Two-mode Dicke model of 4 + 4 qubits

Qubits with Pauli matrices X, Y, Z form groups of N = 4 and 4, and Σₛ sums over group s. They couple to two untruncated modes through q = a + a†, q′ = b + b† and yₛ = ΣₛXᵢ/√Nₛ. In units of a's quantum,
H = a†a + b†b + Σ₁Zᵢ + 2Σ₂Zᵢ + 0.2qy₁ + 0.5qy₂ − 0.5q′y₁ + 0.3q′y₂.
Enclose the ground energy E over all spin sectors, and ⟨q²⟩.

Bounds and percentage ranges are rounded outwards (lower ends down, upper ends up), and product states' energies are rounded up. Gaps and percentage errors come from the printed numbers.

With |A|² = A†A, a†a = |a − a†|²/4 + q²/4 − 1/2, so the commuting coordinates x = (q, q′, y₁, y₂) have the potential xᵀKx/4, with K = [1, 0, 0.4, 1; 0, 1, −1, 0.6; 0.4, −1, 0, 0; 1, 0.6, 0, 0]. The qubits' splittings are Δ = 2, 4. If each group were an oscillator (Holstein–Primakoff), the squared frequencies would be the eigenvalues of diag(1, 1, 2, 4)(K + diag(0, 0, 2, 4)), so z⁴ − 22z³ + 97.24z² − 81.36z + 17.4208 = 0 and z ≈ 0.347, 0.663, 4.64, 16.4. The unrounded roots estimate E as (Σ√z − 8)/2 − 12 ≈ −12.1999. A product state with ⟨X⟩ = 0, 0, and each mode in its best Gaussian state, gives E ≤ −12.0000. Ritz's method on 12400 permutation-symmetric states about it gives E ≤ −12.1917, a gain of C ≈ 0.192.

From below, subtract |A|²/4 for one operator A on each mode and each qubit, as if the ground state were a Gaussian in x.
For a: A = (a − a†) + 0.892q − 0.003q′ + 0.143y₁ + 0.207y₂. Its commutator leaves (0.892 − 1)/2 = −0.054.
For b: A = (b − b†) − 0.003q + 0.829q′ − 0.368y₁ + 0.126y₂. Its commutator leaves (0.829 − 1)/2 = −0.0855.
For a qubit of group 1: A = −icY + 1.449(X − y₁/√4) + (0.193q − 0.5q′ + 1.393y₁ + 0.004y₂)/√4. Its own X has the weight 1.449 + (1.393 − 1.449)/4 = 1.435, so c = 2/1.435 ≈ 1.3937 makes the commutator supply Z. In the sum over the group, Σ(X − y/√N)² = N − y² and its cross terms cancel, so the group costs 4(c² + 1.449²)/4 ≤ 4.0421.
For a qubit of group 2: A = −icY + 2.014(X − y₂/√4) + (0.408q + 0.249q′ + 0.006y₁ + 1.998y₂)/√4. Its own X has the weight 2.014 + (1.998 − 2.014)/4 = 2.01, so c = 4/2.01 ≈ 1.99005, and the cost is 4(c² + 2.014²)/4 ≤ 8.0165.
Let W's rows be the linear forms in x that end each A. What is left of K is
K + diag(0, 0, 1.449², 2.014²) − WᵀW = [0.000614, 0.000071, 0.000043, −0.000222; 0.000071, 0.000749, 0.000507, 0.000665; 0.000043, 0.000507, 0.003243, −0.000793; −0.000222, 0.000665, −0.000793, 0.005451].
That is positive semidefinite, with the nonzero pivots 6.1e-4, 7.4e-4, 0.0029, 0.0042, so E ≥ −0.054 − 0.0855 − 4.0421 − 8.0165 = −12.1981.

With more digits, and with parts of W left out:
restriction | lower bound | gap/C | time
no x in the modes' A (adiabatic) | −13.001 | 4.2 | 20 ms
W diagonal | −13.497 | 6.8 | 20 ms
no q or q′ in the qubits' A | −12.694 | 2.6 | 20 ms
no y in the modes' A | −12.265 | 0.38 | 20 ms
no restriction | −12.1951 | 0.018 | 20 ms
The oscillator estimate is too low by 2.5% to 4.3% of C.

Re-optimized squares give H + 0.05q² ≥ −12.1388 and H − 0.05q² ≥ −12.2607. Subtracting E ≤ −12.1917 and dividing shows 1.058 ≤ ⟨q²⟩ ≤ 1.38 in the ground state, where a's vacuum has 1.

With one thing changed, and C taken afresh in each row:
change | product state's ⟨X⟩ | its energy | oscillator estimate | E | gap/C
mode–qubit couplings × 0.25 | 0, 0 | −12.0000000 | −12.0103886 | [−12.0103808, −12.0103744] | 6.2e-4
× 0.5 | 0, 0 | −12.00000 | −12.04281 | [−12.04266, −12.04254] | 0.0028
× 0.75 | 0, 0 | −12.00000 | −12.10185 | [−12.10088, −12.10018] | 0.0070
× 1.5 | 0.698, −0.283 | −12.231 | unstable | [−12.734, −12.618] | 0.30
× 2 | 0.926, −0.78 | −14.960 | unstable | [−15.433, −15.079] | 3.0
each N × 4 | 0, 0 | −48.0000 | −48.1999 | [−48.1987, −48.1975] | 0.0061
each N × 20 | 0, 0 | −240.00000 | −240.19994 | [−240.19968, −240.19944] | 0.0012